# One sum-of-squares proof for a whole range of a parameter: two empty orbitals and two lone pairs of the molecule N=C=C=C=N with its C2–C3 and C3–C4 bonds stretched to 2.05 Å

The molecule C₃H₂N₂ (SMILES N=C=C=C=N, with its heavy atoms numbered from the left), with its C2–C3 and C3–C4 bonds stretched from 1.27 to 2.05 Å. We keep 4 electrons in 4 localized RHF/6-31G orbitals, and freeze the other 30. Filled in the mean field: 1 = s(C3), 2 = p(C3). Empty: 3 = pz(C3), 4 = p′(C3). Only the repulsion integrals that round to at least 30 millihartree in size are kept, and the mean field of the others is included in h.

H = Σ h_pq E_pq + ½ Σ (pq|rs) (E_pq E_rs − δ_qr E_ps), where E_pq = a†_p↑ a_q↑ + a†_p↓ a_q↓. It is defined by these rounded integrals, in units of 10 millihartree, with h_pq = h_qp and (pq|rs) = (qp|rs) = (rs|pq). Any others are zero.
h11 = −217, h22 = −173, h33 = −185, h44 = −169
(11|11) = 59, (11|22) = 52, (11|33) = 58, (11|44) = 57, (22|22) = 50, (22|33) = 50, (22|44) = 49, (33|33) = 61, (33|44) = 55, (44|44) = 61
(12|12) = 11, (13|13) = 12, (14|14) = 10, (23|23) = 3, (34|34) = 3

Bounds in tables are rounded outwards, and gaps and percentages come from the printed numbers. Means, estimates and other approximate numbers below are rounded one at a time, so a list of them can miss its exact total in the last digit, and one that shows as zero may just be small.

Write E12 for E_pq with p = 1 and q = 2, n1 = E11, T12 = E12 + E21 and d1 = n1 (n1 − 1)/2. Consider H + λW for 0 ≤ λ ≤ 1, with
W = −25 T13
At λ = 1 this mixes orbitals 1 and 3, as an electric field would. Let E(λ) be the lowest energy of 4 electrons in a triplet with the symmetry of the configurations below, which H and W don't connect to any others. Bounds on a grid of values give only the chords between them. The aim is a curved lower bound for every λ at once, by interpolating between sums of squares for the two ends.

## The matrices

Use these orthogonal configurations, where |2↑↑0⟩ means a†_1↑ a†_1↓ a†_2↑ a†_3↑ acting on the vacuum, and so on:
φ1 = |2↑↑0⟩
φ2 = |↑↑20⟩
φ3 = |↑↑02⟩
φ4 = |0↑↑2⟩
Their squared norms form the diagonal matrix G = (1, 1, 1, 1). Measure all energies from −489. The lower triangle of ⟨φi|H + 489|φj⟩, which we now call H, is
φ1: 0
φ2: 0, 32
φ3: 0, 3, 65
φ4: 10, 0, 0, 106
The nonzero elements of ⟨φi|W|φj⟩, with i ≥ j, are
W21 = −25, W43 = 25

## Upper bounds

Any fixed vector x of coefficients has an energy that is linear in λ, and so gives an upper bound for every λ. Diagonalize numerically at the start, the middle and the end, and scale and round each ground state:
x = (10, 0, 0, −1) gives E(λ) ≤ (−94)/101 ≈ −0.93
x = (20, 7, 0, −2) gives E(λ) ≤ (1192 − 7000 λ)/453 ≈ 2.63 − 15.45 λ
x = (50, 27, 0, −4) gives E(λ) ≤ (21024 − 67500 λ)/3245 ≈ 6.48 − 20.80 λ

## The two ends, and the chord

A symmetric matrix is a sum of squares if Gaussian elimination meets only positive pivots, since each step completes one square. Take energies just under the computed ones at the ends, and lower them by small margins that are chosen later:
M = H + 0.96 G has pivots of about 0.96, 33, 66 and 2.8.
N = H + W + 14.35 G has pivots of about 14, 2.8, 76 and 4.3.
So (1 − λ) M + λ N is a sum of squares too, and E(λ) ≥ −0.96 − 13.39 λ. This says that E is concave. At λ = ½ the chord is about 2.57 below the upper bound, with both rounded outwards as in the table at the end, so there may be room to add κ λ(1 − λ), with κ up to about 10.28.

## Adding a curvature

Multiplying the linear terms by (1 − λ) + λ = 1 gives
(1 − λ) M + λ N − κ λ(1 − λ) G = (1 − λ)² M + λ² N + λ(1 − λ)(M + N − κG).
So it is enough that M + N − κG be positive. But M + N is twice the matrix at λ = ½, measured from the chord, so this allows only about half the room. Here and below, we find the largest κ that works by diagonalizing numerically, and round it down. With κ = 5.08 its pivots are about 10, 13, 137 and 1.2.

## Interpolating inside the squares

The other half is lost because (1 − λ)² M + λ² N doesn't vanish on the ground state at λ. Let A and B be the square roots (G^(−½) M G^(−½))^½ G^½ and (G^(−½) N G^(−½))^½ G^½, so that AᵀA = M and BᵀB = N. A nearly annihilates the first ground state and B the last, so if those states are similar, A and B map a state in between to nearly opposite vectors, and C = (1 − λ) A + λ B nearly annihilates it. For any A and B, the matrix above equals
CᵀC + (1 − λ)² (M − AᵀA) + λ² (N − BᵀB) + λ(1 − λ)(M + N − AᵀB − BᵀA − κG).
To leave room for rounding them to one decimal, use M − 0.02 G and N − 0.02 G under the square roots, and multiply A by 0.97 and B by 0.94. Those multiples of G are the margins. To find them and the two factors, we back off in small steps until M − AᵀA and N − BᵀB are positive. We keep the first choice that works, which need not give the best bound. The rows of A are then
(0.2, 0, 0, 0.9)
(0, 5.6, 0.2, 0)
(0, 0.2, 7.9, 0)
(0.9, 0, 0, 10)
and those of B are
(1.7, −3, 0, 0.8)
(−3, 5.6, 0.2, 0.1)
(0, 0.2, 8.3, 1.2)
(0.8, 0.1, 1.2, 10.2)

M − AᵀA has pivots of about 0.11, 1.6, 3.5 and 0.037, and N − BᵀB of about 1.8, 0.38, 8.2 and 0.20. The lower triangle of M + N − AᵀB − BᵀA is
φ1: 13.19
φ2: −7.69, 16.51
φ3: −0.48, 0.52, 14.09
φ4: 1.13, 0.9, 3.5, 21.87
Subtracting κG with κ = 6.82 leaves pivots of about 6.4, 0.41, 7.2 and 0.11. That is 66% of the room.

## Result

All the pivots' signs were checked in exact arithmetic, so for every λ from 0 to 1 it is proved that, measured from −489,
E(λ) ≥ −0.96 − 13.39 λ + 6.82 λ(1 − λ).
The table compares this with the best of the three upper bounds, and with diagonalizing in floating point, which isn't part of the proof.

| λ | chord | lower bound | upper bound | computed E |
| --- | --- | --- | --- | --- |
| 0 | −0.96 | −0.96 | −0.93 | −0.94 |
| 0.25 | −4.31 | −3.03 | −1.23 | −2.07 |
| 0.5 | −7.66 | −5.95 | −5.09 | −5.11 |
| 0.75 | −11.01 | −9.73 | −9.12 | −9.37 |
| 1 | −14.35 | −14.35 | −14.32 | −14.33 |

# The same method for the π electrons of the cation [C+]1=NO1

The cation CNO⁺ (SMILES [C+]1=NO1). Bond lengths in Å: N–O 1.22. We keep 2 electrons in 3 localized RHF/6-31G orbitals, and freeze the other 18. Filled in the mean field: 1 = π(N–O). Empty: 2 = π*(N–O), 3 = p(C). Only the repulsion integrals that round to at least 20 millihartree in size are kept, and the mean field of the others is included in h.

H = Σ h_pq E_pq + ½ Σ (pq|rs) (E_pq E_rs − δ_qr E_ps), where E_pq = a†_p↑ a_q↑ + a†_p↓ a_q↓. It is defined by these rounded integrals, in units of 10 millihartree, with h_pq = h_qp and (pq|rs) = (qp|rs) = (rs|pq). Any others are zero.
h11 = −169, h22 = −121, h33 = −100, h12 = 8, h13 = 8, h23 = −9
(11|11) = 58, (11|22) = 51, (11|33) = 41, (22|22) = 64, (22|33) = 36, (33|33) = 58
(12|12) = 15, (13|13) = 7, (23|23) = 2
(11|12) = −8, (11|13) = −8, (11|23) = 4, (22|12) = 7, (22|13) = −6, (33|12) = −3, (33|13) = 7
(12|13) = 4, (12|23) = −5, (13|23) = −3

Consider H + λW for 0 ≤ λ ≤ 1, with
W = −20 T12
At λ = 1 this mixes orbitals 1 and 2, as an electric field would. Let E(λ) be the lowest energy of 2 electrons in a singlet.

## The matrices

Use these orthogonal configurations, where |↑↓0⟩ means a†_1↑ a†_2↓ acting on the vacuum, and so on:
φ1 = |200⟩
φ2 = |↑↓0⟩ − |↓↑0⟩
φ3 = |↑0↓⟩ − |↓0↑⟩
φ4 = |020⟩
φ5 = |0↑↓⟩ − |0↓↑⟩
φ6 = |002⟩
Their squared norms form the diagonal matrix G = (1, 2, 2, 1, 2, 1). Measure all energies from −280. The lower triangle of ⟨φi|H + 280|φj⟩, which we now call H, is
φ1: 0
φ2: 0, 112
φ3: 0, −2, 118
φ4: 15, 30, −10, 102
φ5: 8, −6, 4, −18, 194
φ6: 7, −6, 30, 2, −18, 138
The nonzero elements of ⟨φi|W|φj⟩, with i ≥ j, are
W21 = −40, W42 = −40, W53 = −40

## Upper bounds

Diagonalize numerically at the start, the middle and the end, and scale and round each ground state:
x = (50, 2, 0, −8, −3, −3) gives E(λ) ≤ (−8444 − 6720 λ)/2599 ≈ −3.25 − 2.59 λ
x = (100, 17, −1, −16, −5, −4) gives E(λ) ≤ (−13744 − 114640 λ)/10902 ≈ −1.26 − 10.52 λ
x = (25, 7, 0, −3, −1, −1) gives E(λ) ≤ (2514 − 12320 λ)/735 ≈ 3.42 − 16.76 λ

## The two ends, and the chord

Take energies just under the computed ones at the ends, and lower them by small margins that are chosen later:
M = H + 3.29 G has pivots of about 3.3, 119, 125, 29, 84 and 10.
N = H + W + 13.4 G has pivots of about 13, 19, 145, 36, 90 and 30.
So (1 − λ) M + λ N is a sum of squares too, and E(λ) ≥ −3.29 − 10.11 λ. At λ = ½ the chord is about 1.84 below the upper bound, with both rounded outwards as in the table at the end, so there may be room to add κ λ(1 − λ), with κ up to about 7.36.

## Adding a curvature

Multiplying the linear terms by (1 − λ) + λ = 1 gives
(1 − λ) M + λ N − κ λ(1 − λ) G = (1 − λ)² M + λ² N + λ(1 − λ)(M + N − κG).
So it is enough that M + N − κG be positive. With κ = 3.64 its pivots are about 13, 127, 262, 49, 144 and 1.4.

## Interpolating inside the squares

Let A and B be the square roots (G^(−½) M G^(−½))^½ G^½ and (G^(−½) N G^(−½))^½ G^½, so that AᵀA = M and BᵀB = N.
To leave room for rounding them to one decimal, use M − 0.03 G and N − 0.04 G under the square roots, and multiply A by 0.9 and B by 0.9. The rows of A are then
(0.3, −0.3, 0, 1.4, 0.9, 0.5)
(−0.2, 9.7, 0, 1.1, −0.2, −0.2)
(0, 0, 9.9, −0.4, 0.2, 1)
(1.4, 1.5, −0.5, 9, −0.9, 0.1)
(0.6, −0.2, 0.2, −0.6, 12.7, −0.5)
(0.5, −0.3, 1.4, 0.1, −0.8, 10.6)
and those of B are
(1.3, −3.9, 0, 1.1, 0.7, 0.4)
(−2.7, 9.9, −0.1, −0.2, −0.1, −0.1)
(0, −0.1, 10.7, −0.4, −1.2, 0.9)
(1.1, −0.2, −0.5, 9.6, −0.8, 0.1)
(0.5, −0.1, −1.2, −0.6, 13.3, −0.5)
(0.4, −0.2, 1.3, 0.1, −0.7, 11)

M − AᵀA has pivots of about 0.59, 22, 24, 8.6, 19 and 0.72, and N − BᵀB of about 2.8, 3.5, 27, 8.6, 25 and 3.0. The lower triangle of M + N − AᵀB − BᵀA is
φ1: 10.75
φ2: −11.26, 63.42
φ3: 0.64, −0.94, 53.86
φ4: 8.01, 4.07, −3.22, 44.19
φ5: 2.51, −0.73, −8.53, −6.71, 80.18
φ6: 3.23, −1.74, 10.79, −0.9, −6.34, 56.73
Subtracting κG with κ = 5.74 leaves pivots of about 5.0, 27, 42, 6.8, 28 and 2.8. That is 78% of the room.

## Result

All the pivots' signs were checked in exact arithmetic, so for every λ from 0 to 1 it is proved that, measured from −280,
E(λ) ≥ −3.29 − 10.11 λ + 5.74 λ(1 − λ).
The table compares this with the best of the three upper bounds, and with diagonalizing in floating point, which isn't part of the proof.

| λ | chord | lower bound | upper bound | computed E |
| --- | --- | --- | --- | --- |
| 0 | −3.29 | −3.29 | −3.24 | −3.26 |
| 0.25 | −5.82 | −4.75 | −3.89 | −4.39 |
| 0.5 | −8.35 | −6.91 | −6.51 | −6.52 |
| 0.75 | −10.88 | −9.80 | −9.15 | −9.54 |
| 1 | −13.40 | −13.40 | −13.34 | −13.36 |

# The same method for the out-of-plane π electrons of the cation [C+]1=NO1 with its C–N bond stretched to 2.20 Å

The cation CNO⁺ (SMILES [C+]1=NO1), with its C–N bond stretched from 1.37 to 2.20 Å. We keep 2 electrons in 3 localized RHF/6-31G orbitals, and freeze the other 18. Filled in the mean field: 1 = p(O). Empty: 2 = p(N), 3 = p(C). Only the repulsion integrals that round to at least 20 millihartree in size are kept, and the mean field of the others is included in h.

H = Σ h_pq E_pq + ½ Σ (pq|rs) (E_pq E_rs − δ_qr E_ps), where E_pq = a†_p↑ a_q↑ + a†_p↓ a_q↓. It is defined by these rounded integrals, in units of 10 millihartree, with h_pq = h_qp and (pq|rs) = (qp|rs) = (rs|pq). Any others are zero.
h11 = −189, h22 = −103, h33 = −101, h12 = 11, h13 = 11, h23 = 5
(11|11) = 70, (11|22) = 46, (11|33) = 43, (22|22) = 71, (22|33) = 26, (33|33) = 60
(12|12) = 8, (13|13) = 7
(11|12) = −11, (11|13) = −11, (11|23) = 4, (22|12) = 8, (22|13) = −7, (33|12) = −6, (33|13) = 5
(12|13) = 2, (12|23) = −2, (13|23) = −2

Consider H + λW for 0 ≤ λ ≤ 1, with
W = −20 T12
At λ = 1 this mixes orbitals 1 and 2, as an electric field would. Let E(λ) be the lowest energy of 2 electrons in a singlet.

## The matrices

Use these orthogonal configurations, where |↑↓0⟩ means a†_1↑ a†_2↓ acting on the vacuum, and so on:
φ1 = |200⟩
φ2 = |↑↓0⟩ − |↓↑0⟩
φ3 = |↑0↓⟩ − |↓0↑⟩
φ4 = |020⟩
φ5 = |0↑↓⟩ − |0↓↑⟩
φ6 = |002⟩
Their squared norms form the diagonal matrix G = (1, 2, 2, 1, 2, 1). Measure all energies from −308. The lower triangle of ⟨φi|H + 308|φj⟩, which we now call H, is
φ1: 0
φ2: 0, 140
φ3: 0, 22, 136
φ4: 8, 38, −4, 173
φ5: 4, 4, 6, 10, 260
φ6: 7, −4, 32, 0, 10, 166
The nonzero elements of ⟨φi|W|φj⟩, with i ≥ j, are
W21 = −40, W42 = −40, W53 = −40

## Upper bounds

Diagonalize numerically at the start, the middle and the end, and scale and round each ground state:
x = (100, 1, 1, −5, −1, −4) gives E(λ) ≤ (−7243 − 7520 λ)/10047 ≈ −0.72 − 0.75 λ
x = (100, 15, −2, −6, −1, −3) gives E(λ) ≤ (17998 − 112960 λ)/10505 ≈ 1.71 − 10.75 λ
x = (50, 13, −2, −2, −1, −1) gives E(λ) ≤ (19682 − 50080 λ)/2853 ≈ 6.90 − 17.55 λ

## The two ends, and the chord

Take energies just under the computed ones at the ends, and lower them by small margins that are chosen later:
M = H + 0.76 G has pivots of about 0.76, 142, 134, 79, 226 and 17.
N = H + W + 10.69 G has pivots of about 11, 12, 116, 84, 145 and 28.
So (1 − λ) M + λ N is a sum of squares too, and E(λ) ≥ −0.76 − 9.93 λ. At λ = ½ the chord is about 2.07 below the upper bound, with both rounded outwards as in the table at the end, so there may be room to add κ λ(1 − λ), with κ up to about 8.28.

## Adding a curvature

Multiplying the linear terms by (1 − λ) + λ = 1 gives
(1 − λ) M + λ N − κ λ(1 − λ) G = (1 − λ)² M + λ² N + λ(1 − λ)(M + N − κG).
So it is enough that M + N − κG be positive. With κ = 4.1 its pivots are about 7.4, 77, 262, 98, 383 and 1.5.

## Interpolating inside the squares

Let A and B be the square roots (G^(−½) M G^(−½))^½ G^½ and (G^(−½) N G^(−½))^½ G^½, so that AᵀA = M and BᵀB = N.
To leave room for rounding them to one decimal, use M − 0.03 G and N − 0.02 G under the square roots, and multiply A by 0.94 and B by 0.9. The rows of A are then
(0.1, −0.1, −0.1, 0.6, 0.3, 0.5)
(−0.1, 11, 0.9, 1.2, 0.1, −0.2)
(−0.1, 0.9, 10.9, −0.2, 0.2, 1)
(0.6, 1.7, −0.2, 12.3, 0.4, 0)
(0.2, 0.1, 0.2, 0.3, 15.2, 0.3)
(0.5, −0.2, 1.4, 0, 0.4, 12.1)
and those of B are
(1, −3.8, 0.2, 0.5, 0.3, 0.4)
(−2.7, 10.8, 0.9, 0, 0.2, −0.1)
(0.2, 0.9, 11.1, −0.1, −1.1, 0.9)
(0.5, 0, −0.2, 12.2, 0.3, 0)
(0.2, 0.2, −1.1, 0.2, 15, 0.3)
(0.4, −0.1, 1.3, 0, 0.4, 11.9)

M − AᵀA has pivots of about 0.080, 16, 12, 14, 24 and 0.088, and N − BᵀB of about 1.9, 2.1, 27, 19, 25 and 11. The lower triangle of M + N − AᵀB − BᵀA is
φ1: 9.67
φ2: −9.61, 62.84
φ3: 0.72, 5.03, 48.06
φ4: 5.05, 4.82, −0.65, 56.57
φ5: 1.03, 1.77, −5.75, 3.12, 86.56
φ6: 1.89, −1.01, 11.18, −0.24, 2.04, 53.05
Subtracting κG with κ = 6.9 leaves pivots of about 2.8, 16, 30, 3.4, 39 and 8.1. That is 83% of the room.

## Result

All the pivots' signs were checked in exact arithmetic, so for every λ from 0 to 1 it is proved that, measured from −308,
E(λ) ≥ −0.76 − 9.93 λ + 6.9 λ(1 − λ).
The table compares this with the best of the three upper bounds, and with diagonalizing in floating point, which isn't part of the proof.

| λ | chord | lower bound | upper bound | computed E |
| --- | --- | --- | --- | --- |
| 0 | −0.76 | −0.76 | −0.72 | −0.73 |
| 0.25 | −3.25 | −1.95 | −0.97 | −1.60 |
| 0.5 | −5.73 | −4.00 | −3.66 | −3.67 |
| 0.75 | −8.21 | −6.92 | −6.35 | −6.76 |
| 1 | −10.69 | −10.69 | −10.65 | −10.67 |

# The same method for one C–O σ bond and two lone pairs of alanine with its C4–O6 bond stretched to 1.55 Å

Alanine (C₃H₇NO₂, SMILES CC(N)C(=O)O, with its heavy atoms numbered from the left), with its C4–O6 bond stretched from 1.34 to 1.55 Å. We keep 6 electrons in 4 localized RHF/6-31G orbitals, and freeze the other 42. Filled in the mean field: 1 = p(O5), 2 = p(O6), 3 = σ(C4–O6). Empty: 4 = σ*(C4–O6). Only the repulsion integrals that round to at least 30 millihartree in size are kept, and the mean field of the others is included in h.

H = Σ h_pq E_pq + ½ Σ (pq|rs) (E_pq E_rs − δ_qr E_ps), where E_pq = a†_p↑ a_q↑ + a†_p↓ a_q↓. It is defined by these rounded integrals, in units of 5 millihartree, with h_pq = h_qp and (pq|rs) = (qp|rs) = (rs|pq). Any others are zero.
h11 = −463, h22 = −576, h33 = −662, h44 = −477, h13 = −17, h14 = −22, h34 = 57
(11|11) = 146, (11|22) = 46, (11|33) = 58, (11|44) = 72, (22|22) = 147, (22|33) = 120, (22|44) = 101, (33|33) = 146, (33|44) = 126, (44|44) = 125
(14|14) = 9, (23|23) = 9, (34|34) = 35
(11|14) = −21, (11|34) = 11, (22|14) = 11, (22|34) = −32, (33|14) = 14, (33|34) = −16, (44|14) = 11
(13|34) = 7

Consider H + λW for 0 ≤ λ ≤ 1, with
W = −17.5(E43² + E34²)
At λ = 1 this switches off the term that moves a pair between orbitals 3 and 4. Let E(λ) be the lowest energy of 6 electrons in a singlet with the symmetry of the configurations below, which H and W don't connect to any others.

## The matrices

Use these orthogonal configurations, where |22↑↓⟩ means a†_1↑ a†_1↓ a†_2↑ a†_2↓ a†_3↑ a†_4↓ acting on the vacuum, and so on:
φ1 = |2220⟩
φ2 = |22↑↓⟩ − |22↓↑⟩
φ3 = |2202⟩
φ4 = |2022⟩
φ5 = |↑22↓⟩ − |↓22↑⟩
φ6 = |↑2↓2⟩ − |↓2↑2⟩
φ7 = |0222⟩
Their squared norms form the diagonal matrix G = (1, 2, 1, 1, 2, 2, 1). Measure all energies from −2085. The lower triangle of ⟨φi|H + 2085|φj⟩, which we now call H, is
φ1: 0
φ2: −2, 380
φ3: 35, 30, 329
φ4: 0, 0, 9, 234
φ5: 0, 34, −14, 0, 264
φ6: 0, 20, −34, 0, 24, 526
φ7: 9, 0, 0, 0, 64, −34, 373
The nonzero elements of ⟨φi|W|φj⟩, with i ≥ j, are
W31 = −35

## Upper bounds

Diagonalize numerically at the start, the middle and the end, and scale and round each ground state:
x = (100, 1, −11, 0, 0, −1, −2) gives E(λ) ≤ (−40377 + 77000 λ)/10129 ≈ −3.99 + 7.60 λ
x = (100, 1, −5, 0, 0, −1, −2) gives E(λ) ≤ (−29193 + 35000 λ)/10033 ≈ −2.91 + 3.49 λ
x = (100, 0, 0, 0, 1, 0, −3) gives E(λ) ≤ (−2163)/10011 ≈ −0.22

## The two ends, and the chord

Take energies just under the computed ones at the ends, and lower them by small margins that are chosen later:
M = H + 4.03 G has pivots of about 4.0, 387, 23, 235, 255, 475 and 33.
N = H + W + 0.27 G has pivots of about 0.27, 366, 327, 234, 261, 520 and 45.
So (1 − λ) M + λ N is a sum of squares too, and E(λ) ≥ −4.03 + 3.76 λ. At λ = ½ the chord is about 0.99 below the upper bound, with both rounded outwards as in the table at the end, so there may be room to add κ λ(1 − λ), with κ up to about 3.96.

## Adding a curvature

Multiplying the linear terms by (1 − λ) + λ = 1 gives
(1 − λ) M + λ N − κ λ(1 − λ) G = (1 − λ)² M + λ² N + λ(1 − λ)(M + N − κG).
So it is enough that M + N − κG be positive. With κ = 1.9 its pivots are about 2.4, 758, 132, 468, 515, 1012 and 13.

## Interpolating inside the squares

Let A and B be the square roots (G^(−½) M G^(−½))^½ G^½ and (G^(−½) N G^(−½))^½ G^½, so that AᵀA = M and BᵀB = N.
To leave room for rounding them to one decimal, use M − 0.02 G and N − 0.03 G under the square roots, and multiply A by 0.9 and B by 0.9. The rows of A are then
(0.2, −0.2, 1.7, 0, 0, 0.1, 0.4)
(−0.2, 17.7, 0.6, 0, 0.9, 0.4, 0)
(1.7, 0.9, 16.3, 0.2, −0.4, −0.9, 0)
(0, 0, 0.2, 13.9, 0, 0, 0)
(0, 0.9, −0.3, 0, 14.7, 0.6, 1.3)
(0.1, 0.4, −0.6, 0, 0.6, 20.7, −0.6)
(0.4, 0, 0, 0, 1.9, −0.9, 17.4)
and those of B are
(0.1, −0.1, 0, 0, −0.1, 0, 0.4)
(−0.1, 17.5, 0.6, 0, 0.9, 0.4, 0)
(0, 0.9, 16.3, 0.2, −0.4, −0.9, 0)
(0, 0, 0.2, 13.8, 0, 0, 0)
(−0.1, 0.9, −0.3, 0, 14.5, 0.6, 1.3)
(0, 0.4, −0.6, 0, 0.6, 20.6, −0.6)
(0.4, 0, 0, 0, 1.9, −0.9, 17.3)

M − AᵀA has pivots of about 0.89, 73, 6.1, 39, 48, 95 and 6.4, and N − BᵀB of about 0.080, 72, 62, 44, 41, 96 and 6.5. The lower triangle of M + N − AᵀB − BᵀA is
φ1: 3.9
φ2: −0.17, 145.5
φ3: 7.33, 10.73, 129.22
φ4: −0.34, −0.36, 5.94, 88.58
φ5: 0.86, 10.26, −6.39, 0.16, 100.42
φ6: 0.36, 9.95, −14, 0.36, 7.69, 203.48
φ7: 4.19, −1.74, −0.62, 0, 24.87, −13.59, 143.84
Subtracting κG with κ = 3.31 leaves pivots of about 0.59, 139, 34, 82, 82, 184 and 10. That is 84% of the room.

## Result

All the pivots' signs were checked in exact arithmetic, so for every λ from 0 to 1 it is proved that, measured from −2085,
E(λ) ≥ −4.03 + 3.76 λ + 3.31 λ(1 − λ).
The table compares this with the best of the three upper bounds, and with diagonalizing in floating point, which isn't part of the proof.

| λ | chord | lower bound | upper bound | computed E |
| --- | --- | --- | --- | --- |
| 0 | −4.03 | −4.03 | −3.98 | −4.01 |
| 0.25 | −3.09 | −2.47 | −2.08 | −2.37 |
| 0.5 | −2.15 | −1.33 | −1.16 | −1.20 |
| 0.75 | −1.21 | −0.59 | −0.29 | −0.48 |
| 1 | −0.27 | −0.27 | −0.21 | −0.24 |

# The same method for 6 electrons in 4 orbitals of alanine with its C4–O6 bond stretched to 2.20 Å

Alanine (C₃H₇NO₂, SMILES CC(N)C(=O)O, with its heavy atoms numbered from the left), with its C4–O6 bond stretched from 1.34 to 2.20 Å. Bond lengths in Å: C4–O5 1.20. We keep 6 electrons in 4 localized RHF/6-31G orbitals, and freeze the other 42. Filled in the mean field: 1 = p(O5), 2 = p(O6), 3 = σ(C4–O6). Empty: 4 = σ*(O5–C4–O6). Only the repulsion integrals that round to at least 30 millihartree in size are kept, and the mean field of the others is included in h.

H = Σ h_pq E_pq + ½ Σ (pq|rs) (E_pq E_rs − δ_qr E_ps), where E_pq = a†_p↑ a_q↑ + a†_p↓ a_q↓. It is defined by these rounded integrals, in units of 5 millihartree, with h_pq = h_qp and (pq|rs) = (qp|rs) = (rs|pq). Any others are zero.
h11 = −437, h22 = −528, h33 = −525, h44 = −418, h13 = −2, h14 = −16, h34 = 59
(11|11) = 139, (11|22) = 38, (11|33) = 51, (11|44) = 80, (22|22) = 151, (22|33) = 110, (22|44) = 77, (33|33) = 113, (33|44) = 91, (44|44) = 103
(14|14) = 17, (23|23) = 6, (34|34) = 30
(11|14) = −27, (11|34) = 16, (22|13) = −8, (22|14) = 12, (22|34) = −36, (33|14) = 14, (33|34) = −19, (44|14) = 8, (44|34) = 8
(13|34) = 8

Consider H + λW for 0 ≤ λ ≤ 1, with
W = −15(E43² + E34²)
At λ = 1 this switches off the term that moves a pair between orbitals 3 and 4. Let E(λ) be the lowest energy of 6 electrons in a singlet with the symmetry of the configurations below, which H and W don't connect to any others.

## The matrices

Use these orthogonal configurations, where |22↑↓⟩ means a†_1↑ a†_1↓ a†_2↑ a†_2↓ a†_3↑ a†_4↓ acting on the vacuum, and so on:
φ1 = |2220⟩
φ2 = |22↑↓⟩ − |22↓↑⟩
φ3 = |2202⟩
φ4 = |2022⟩
φ5 = |↑22↓⟩ − |↓22↑⟩
φ6 = |↑2↓2⟩ − |↓2↑2⟩
φ7 = |0222⟩
Their squared norms form the diagonal matrix G = (1, 2, 1, 1, 2, 2, 1). Measure all energies from −1793. The lower triangle of ⟨φi|H + 1793|φj⟩, which we now call H, is
φ1: 0
φ2: 0, 192
φ3: 30, 54, 166
φ4: 0, 0, 6, 182
φ5: 2, 36, −16, 0, 210
φ6: 0, 26, −36, 0, 16, 274
φ7: 17, 0, 0, 0, 72, −36, 258
The nonzero elements of ⟨φi|W|φj⟩, with i ≥ j, are
W31 = −30

## Upper bounds

Diagonalize numerically at the start, the middle and the end, and scale and round each ground state:
x = (100, 6, −20, 1, −1, −4, −7) gives E(λ) ≤ (−75630 + 120000 λ)/10556 ≈ −7.16 + 11.37 λ
x = (100, 3, −10, 0, 0, −3, −7) gives E(λ) ≤ (−57744 + 60000 λ)/10185 ≈ −5.67 + 5.89 λ
x = (100, 0, 0, 0, 2, −1, −7) gives E(λ) ≤ (−11828)/10059 ≈ −1.18

## The two ends, and the chord

Take energies just under the computed ones at the ends, and lower them by small margins that are chosen later:
M = H + 7.21 G has pivots of about 7.2, 206, 34, 188, 184, 226 and 8.8.
N = H + W + 1.22 G has pivots of about 1.2, 194, 152, 183, 198, 261 and 7.3.
So (1 − λ) M + λ N is a sum of squares too, and E(λ) ≥ −7.21 + 5.99 λ. At λ = ½ the chord is about 1.50 below the upper bound, with both rounded outwards as in the table at the end, so there may be room to add κ λ(1 − λ), with κ up to about 6.00.

## Adding a curvature

Multiplying the linear terms by (1 − λ) + λ = 1 gives
(1 − λ) M + λ N − κ λ(1 − λ) G = (1 − λ)² M + λ² N + λ(1 − λ)(M + N − κG).
So it is enough that M + N − κG be positive. With κ = 2.95 its pivots are about 5.5, 395, 144, 368, 377, 499 and 0.50.

## Interpolating inside the squares

Let A and B be the square roots (G^(−½) M G^(−½))^½ G^½ and (G^(−½) N G^(−½))^½ G^½, so that AᵀA = M and BᵀB = N.
To leave room for rounding them to one decimal, use M − 0.03 G and N − 0.03 G under the square roots, and multiply A by 0.94 and B by 0.94. The rows of A are then
(0.6, −0.6, 2.2, 0, 0.1, 0.4, 1)
(−0.4, 13.2, 1.7, 0, 1.2, 0.9, 0)
(2.2, 2.4, 12, 0.2, −0.7, −1.5, −0.1)
(0, 0, 0.2, 12.9, 0, 0, 0)
(0.1, 1.2, −0.5, 0, 13.8, 0.5, 1.8)
(0.3, 0.9, −1, 0, 0.5, 15.8, −0.9)
(1, 0, −0.1, 0, 2.6, −1.3, 15.1)
and those of B are
(0.2, 0, 0, 0, −0.1, 0.1, 1)
(0, 12.8, 1.7, 0, 1.3, 0.9, 0)
(0, 2.3, 12, 0.2, −0.7, −1.4, 0)
(0, 0, 0.2, 12.7, 0, 0, 0)
(−0.1, 1.3, −0.5, 0, 13.4, 0.5, 1.9)
(0.1, 0.9, −1, 0, 0.5, 15.5, −0.9)
(1, −0.1, 0, 0, 2.6, −1.3, 15)

M − AᵀA has pivots of about 0.75, 24, 3.3, 20, 22, 24 and 2.8, and N − BᵀB of about 0.16, 23, 17, 22, 19, 29 and 1.5. The lower triangle of M + N − AᵀB − BᵀA is
φ1: 6.15
φ2: −0.09, 47.16
φ3: 4.34, 10.44, 44.07
φ4: −0.44, −0.94, 2.08, 44.69
φ5: 0.74, 8.05, −4.37, 0.28, 48.92
φ6: −0.33, 5.92, −8.81, 0.58, 5.26, 65.28
φ7: 3.45, −0.66, 0.55, 0.02, 16.23, −7.19, 60.97
Subtracting κG with κ = 5.35 leaves pivots of about 0.80, 36, 12, 37, 25, 46 and 0.64. That is 89% of the room.

## Result

All the pivots' signs were checked in exact arithmetic, so for every λ from 0 to 1 it is proved that, measured from −1793,
E(λ) ≥ −7.21 + 5.99 λ + 5.35 λ(1 − λ).
The table compares this with the best of the three upper bounds, and with diagonalizing in floating point, which isn't part of the proof.

| λ | chord | lower bound | upper bound | computed E |
| --- | --- | --- | --- | --- |
| 0 | −7.21 | −7.21 | −7.16 | −7.17 |
| 0.25 | −5.72 | −4.71 | −4.32 | −4.63 |
| 0.5 | −4.22 | −2.88 | −2.72 | −2.74 |
| 0.75 | −2.72 | −1.72 | −1.25 | −1.58 |
| 1 | −1.22 | −1.22 | −1.17 | −1.18 |

# The same method for 6 electrons in 4 orbitals of alanine with its C4–O6 bond stretched to 3.25 Å

Alanine (C₃H₇NO₂, SMILES CC(N)C(=O)O, with its heavy atoms numbered from the left), with its C4–O6 bond stretched from 1.34 to 3.25 Å. Bond lengths in Å: C4–O5 1.20. We keep 6 electrons in 4 localized RHF/6-31G orbitals, and freeze the other 42. Filled in the mean field: 1 = π(C4–O5), 2 = p(O6), 3 = σ(C4–O6). Empty: 4 = σ*(O5–C4–O6). Only the repulsion integrals that round to at least 30 millihartree in size are kept, and the mean field of the others is included in h.

H = Σ h_pq E_pq + ½ Σ (pq|rs) (E_pq E_rs − δ_qr E_ps), where E_pq = a†_p↑ a_q↑ + a†_p↓ a_q↓. It is defined by these rounded integrals, in units of 5 millihartree, with h_pq = h_qp and (pq|rs) = (qp|rs) = (rs|pq). Any others are zero.
h11 = −403, h22 = −496, h33 = −453, h44 = −353, h13 = −4, h14 = −5, h34 = −64
(11|11) = 129, (11|22) = 29, (11|33) = 43, (11|44) = 86, (22|22) = 152, (22|33) = 105, (22|44) = 56, (33|33) = 97, (33|44) = 67, (44|44) = 92
(14|14) = 23, (34|34) = 29
(11|14) = −27, (11|34) = −22, (22|13) = 10, (22|14) = 9, (22|34) = 39, (33|14) = 11, (33|34) = 23, (44|13) = −6, (44|34) = −15
(13|14) = −6, (13|34) = 9

Consider H + λW for 0 ≤ λ ≤ 1, with
W = −14.5(E43² + E34²)
At λ = 1 this switches off the term that moves a pair between orbitals 3 and 4. Let E(λ) be the lowest energy of 6 electrons in a singlet with the symmetry of the configurations below, which H and W don't connect to any others.

## The matrices

Use these orthogonal configurations, where |22↑↓⟩ means a†_1↑ a†_1↓ a†_2↑ a†_2↓ a†_3↑ a†_4↓ acting on the vacuum, and so on:
φ1 = |2220⟩
φ2 = |22↑↓⟩ − |22↓↑⟩
φ3 = |2202⟩
φ4 = |↑22↓⟩ − |↓22↑⟩
φ5 = |↑2↓2⟩ − |↓2↑2⟩
φ6 = |0222⟩
Their squared norms form the diagonal matrix G = (1, 2, 1, 2, 2, 1). Measure all energies from −1618. The lower triangle of ⟨φi|H + 1618|φj⟩, which we now call H, is
φ1: 0
φ2: −2, 128
φ3: 29, −78, 125
φ4: −2, −20, −18, 206
φ5: 0, 42, 8, −24, 194
φ6: 23, 12, 0, 52, 8, 209
The nonzero elements of ⟨φi|W|φj⟩, with i ≥ j, are
W31 = −29

## Upper bounds

Diagonalize numerically at the start, the middle and the end, and scale and round each ground state:
x = (20, −3, −6, 0, 1, −2) gives E(λ) ≤ (−4922 + 6960 λ)/460 ≈ −10.70 + 15.13 λ
x = (100, −7, −15, 2, 3, −11) gives E(λ) ≤ (−91824 + 87000 λ)/10470 ≈ −8.77 + 8.31 λ
x = (50, 3, 2, 2, 0, −6) gives E(λ) ≤ (−2000 − 5800 λ)/2566 ≈ −0.78 − 2.26 λ

## The two ends, and the chord

Take energies just under the computed ones at the ends, and lower them by small margins that are chosen later:
M = H + 10.73 G has pivots of about 11, 149, 22, 201, 166 and 2.6.
N = H + W + 3.09 G has pivots of about 3.1, 133, 82, 196, 174 and 2.0.
So (1 − λ) M + λ N is a sum of squares too, and E(λ) ≥ −10.73 + 7.64 λ. At λ = ½ the chord is about 2.30 below the upper bound, with both rounded outwards as in the table at the end, so there may be room to add κ λ(1 − λ), with κ up to about 9.20.

## Adding a curvature

Multiplying the linear terms by (1 − λ) + λ = 1 gives
(1 − λ) M + λ N − κ λ(1 − λ) G = (1 − λ)² M + λ² N + λ(1 − λ)(M + N − κG).
So it is enough that M + N − κG be positive. With κ = 4.58 its pivots are about 9.2, 273, 93, 400, 341 and 0.17.

## Interpolating inside the squares

Let A and B be the square roots (G^(−½) M G^(−½))^½ G^½ and (G^(−½) N G^(−½))^½ G^½, so that AᵀA = M and BᵀB = N.
To leave room for rounding them to one decimal, use M − 0.02 G and N − 0.03 G under the square roots, and multiply A by 0.9 and B by 0.9. The rows of A are then
(1, 0.9, 2.3, −0.2, −0.3, 1.3)
(0.6, 10.1, −2.8, −0.8, 1.5, 0.3)
(2.3, −3.9, 9.8, −0.8, 0.6, −0.1)
(−0.1, −0.8, −0.6, 13.4, −0.7, 1.3)
(−0.2, 1.5, 0.4, −0.7, 13.1, 0.2)
(1.3, 0.4, −0.1, 1.9, 0.3, 13.2)
and those of B are
(0.3, −0.5, −0.1, −0.5, 0, 1.5)
(−0.3, 9.4, −2.8, −0.9, 1.6, 0.4)
(−0.1, −3.9, 9.8, −0.9, 0.6, 0.1)
(−0.4, −0.9, −0.6, 12.9, −0.7, 1.4)
(0, 1.6, 0.4, −0.7, 12.6, 0.2)
(1.5, 0.6, 0.1, 2, 0.3, 12.9)

M − AᵀA has pivots of about 2.3, 28, 3.9, 39, 30 and 1.3, and N − BᵀB of about 0.49, 26, 15, 36, 33 and 0.11. The lower triangle of M + N − AᵀB − BᵀA is
φ1: 10.06
φ2: 0.73, 57.52
φ3: 7.49, −25.96, 55.5
φ4: −0.09, −7.06, −6.62, 82.26
φ5: −0.41, 16.92, 1.77, −9.27, 78.84
φ6: 7.85, 5.03, 0.07, 19.37, 4.29, 83.42
Subtracting κG with κ = 7.2 leaves pivots of about 2.9, 43, 11, 55, 38 and 1.0. That is 78% of the room.

## Result

All the pivots' signs were checked in exact arithmetic, so for every λ from 0 to 1 it is proved that, measured from −1618,
E(λ) ≥ −10.73 + 7.64 λ + 7.2 λ(1 − λ).
The table compares this with the best of the three upper bounds, and with diagonalizing in floating point, which isn't part of the proof.

| λ | chord | lower bound | upper bound | computed E |
| --- | --- | --- | --- | --- |
| 0 | −10.73 | −10.73 | −10.70 | −10.71 |
| 0.25 | −8.82 | −7.47 | −6.91 | −7.24 |
| 0.5 | −6.91 | −5.11 | −4.61 | −4.62 |
| 0.75 | −5.00 | −3.65 | −2.53 | −3.15 |
| 1 | −3.09 | −3.09 | −3.03 | −3.06 |